An exciton moving across a magnetic field

An electron and a hole with mass ratio m_h/m_e = 1 have pseudomomentum K = 0.1 across a field B = 0.2, which puts their guiding centres K/B = 0.5 apart. In units with reduced mass and Coulomb coupling 1, their relative motion has H = ½p² + 0.005(x − 0.5)² + 0.005y² − 1/r. Enclose E, the lowest level with even parity under y → −y and even parity under z → −z, in the 3D continuum.

Bounds, including intermediate ones, are rounded outwards (lower ones down, upper ones up), and each ε up to which W ≥ 0 is proved is rounded down. Gaps and percentages come from the printed numbers.

Expanded, H = H₀ − 1/r with H₀ = ½p² + 0.005ρ² − 0.005x + 0.00125, where ρ² = x² + y². Its normal modes have Ω = 0.1 along x; Ω = 0.1 along y, and motion along z is free. So its spectrum in the sector starts at E₀ = 0.1.

Dropping the harmonic terms leaves the Coulomb level n = 1, so E ≥ −1/2. Giving 0.495p² to the attraction puts its level n = 1 at −0.5/0.99. Then H₀ − 0.495p² starts at 0.1·√0.01 ≥ 0.0100. Together, E ≥ −0.4951. From above, the trial function e^(−λr) with nℓ, abs(m) = 1s, 0 has ⟨H⟩ = 0.5λ² − λ + 0.00125 + 0.01/λ², and λ = 1 gives E ≤ −0.4887.

To prove E ≥ ε, show that H − ε has no negative eigenvalue. For a share t of the kinetic energy, write H − ε = [t(p² + λ²)/2 − 1/r] + W. The bracket is diagonal in the Sturmians, which are Coulomb functions with the common exponent λ and ⟨1/r⟩ = 1. Its entries are tλn − 1, with n = radial nodes + ℓ + 1, so only the first few are negative. If W ≥ 0, then W ≥ WP(PWP)⁻¹PW for any projector P (Aronszajn), and with P on a few Sturmians that leaves a finite matrix. For one function φ, with w = ⟨s, Wφ⟩ on each Sturmian s, the determinant changes sign, so that one negative eigenvalue is lifted, if ⟨φ, Wφ⟩ + Σw²/(tλn − 1) < 0. Sturmians left out of a table have w = 0.

Take t = 0.993, λ = 1 and ε = −0.4893. Then H₀ − 0.4965p² starts at 0.1·√0.007 ≥ 0.0083666. That is at least ε + tλ²/2 = 0.0072, so W ≥ 0. For the single Sturmian φ with nℓ, abs(m) = 1s, 0,
  Wφ = [0.007/r − 0.00945 + 0.005ρ² − 0.005x]φ.
The table has each operator's element between s and φ at λ = 1. By scaling, w is their sum with the weights −0.00945, 0.005 and −0.005, plus 0.007 for s = φ.
s (nℓ, abs(m)) | overlap | ρ² | x | w | tλn − 1 | w²/(tλn − 1)
1s, 0 | 1 | 2 | 0 | 0.007550 | −0.007 | −0.008143
2s, 0 | −√2/2 | −3√2 | 0 | −0.01453 | 0.986 | 2.141e-4
2p, 1 | 0 | 0 | −√2 | 0.007071 | 0.986 | 5.1e-5
3s, 0 | 0 | 2√3 | 0 | 0.01732 | 1.979 | 1.516e-4
3p, 1 | 0 | 0 | √2/2 | −0.003536 | 1.979 | 6.3e-6
3d, 0 | 0 | −√6 | 0 | −0.01225 | 1.979 | 7.583e-5
4s, 0 | 0 | −1 | 0 | −0.005000 | 2.972 | 8.4e-6
4d, 0 | 0 | 1 | 0 | 0.005000 | 2.972 | 8.4e-6
The last column and ⟨φ, Wφ⟩ = 0.007550 add up to −7.7e-5 < 0. That lifts the bracket's only negative entry, so E ≥ −0.4893.

Now P takes all Sturmians with n ≤ N. The upper bound is Rayleigh–Ritz's in the same shells, with its own λ, and both are checked in interval arithmetic.
N | functions | λ | t | lower | upper | gap/binding | seconds, given λ
1 | 1 | 1 | 0.993 | −0.489231 | −0.48875 | 8.2e-4 | 0.01
2 | 3 | 1 | 0.993 | −0.489192 | −0.489112 | 1.4e-4 | 0.01
3 | 7 | 1 | 0.993 | −0.48917926 | −0.4891737 | 9.4e-6 | 0.02
5 | 22 | 1 | 0.993 | −0.489179081 | −0.489179057 | 4.1e-8 | 0.02
The binding energy obeys 0.589179057 ≤ E₀ − E ≤ 0.589179081, and relative gaps use its lower end. The earlier lower bounds fall short of the best upper one by 1.8% (free atom), 1.0% (shared kinetic energy) and 0.021% (one-function projection).

Perturbation theory from −1/2 adds 0.01125 at first order, and −3.583e-4 (ℓ = 0), −5.625e-5 (ℓ = 1) and −8.333e-5 (ℓ = 2) at second order. Its total, −0.4892479, is below the best lower bound by 0.012% of the binding energy.

At N = 2 and λ = 1, a small t leaves more Sturmians with tλn < 1, and a large t makes W ≥ 0 fail sooner:
t | 1/(tλ) | W ≥ 0 is proved up to ε = | lower
0.1 | 10.0 | 0.0448 | none found
0.2 | 5.00 | −0.0106 | none found
0.5 | 2.00 | −0.1793 | −0.48984
0.993 | 1.01 | −0.4882 | −0.489192
0.996 | 1.00 | −0.49168 | −0.49168

The best Ritz function's moments (uncertified), with the first trial's in brackets, are ⟨1/r⟩ ≈ 1.02 (1.00), ⟨x²⟩ ≈ 0.930 (1.00), ⟨y²⟩ ≈ 0.929 (1.00), ⟨z²⟩ ≈ 0.968 (1.00) and ⟨x⟩ ≈ 0.0190 (0). The weights of ℓ = 0 and 1 are 0.9998 and 1.0e-4, with the rest at higher ℓ.

Other levels, bounded the same way:
sector | level | lower | upper | level − E ≥ | ≤
even in y, odd in z | 1 | −0.08444 | −0.08442 | 0.40473 | 0.40476
odd in y, even in z | 1 | −0.04971 | −0.04970 | 0.43946 | 0.43948
odd in y, odd in z | 1 | 0.06864 | 0.06865 | 0.55781 | 0.55783

The sector's lowest level of H + gx is concave in g, and its slope is the mean ⟨x⟩. So the chords between lower bounds at ±g and E ≤ −0.489179057 enclose that mean.
g | lower at g | lower at −g | mean ≥ | ≤
0.002 | −0.489148669 | −0.489224723 | 0.0151 | 0.0229
0.0001 | −0.489177199 | −0.489181001 | 0.01858 | 0.01944
0.00002 | −0.489178702 | −0.489179462 | 0.0177 | 0.0203
The exciton's velocity is dE/dK = 0.05·(0.5 − ⟨x⟩), so 0.024028 ≤ dE/dK ≤ 0.024071, against 0.025 without the field.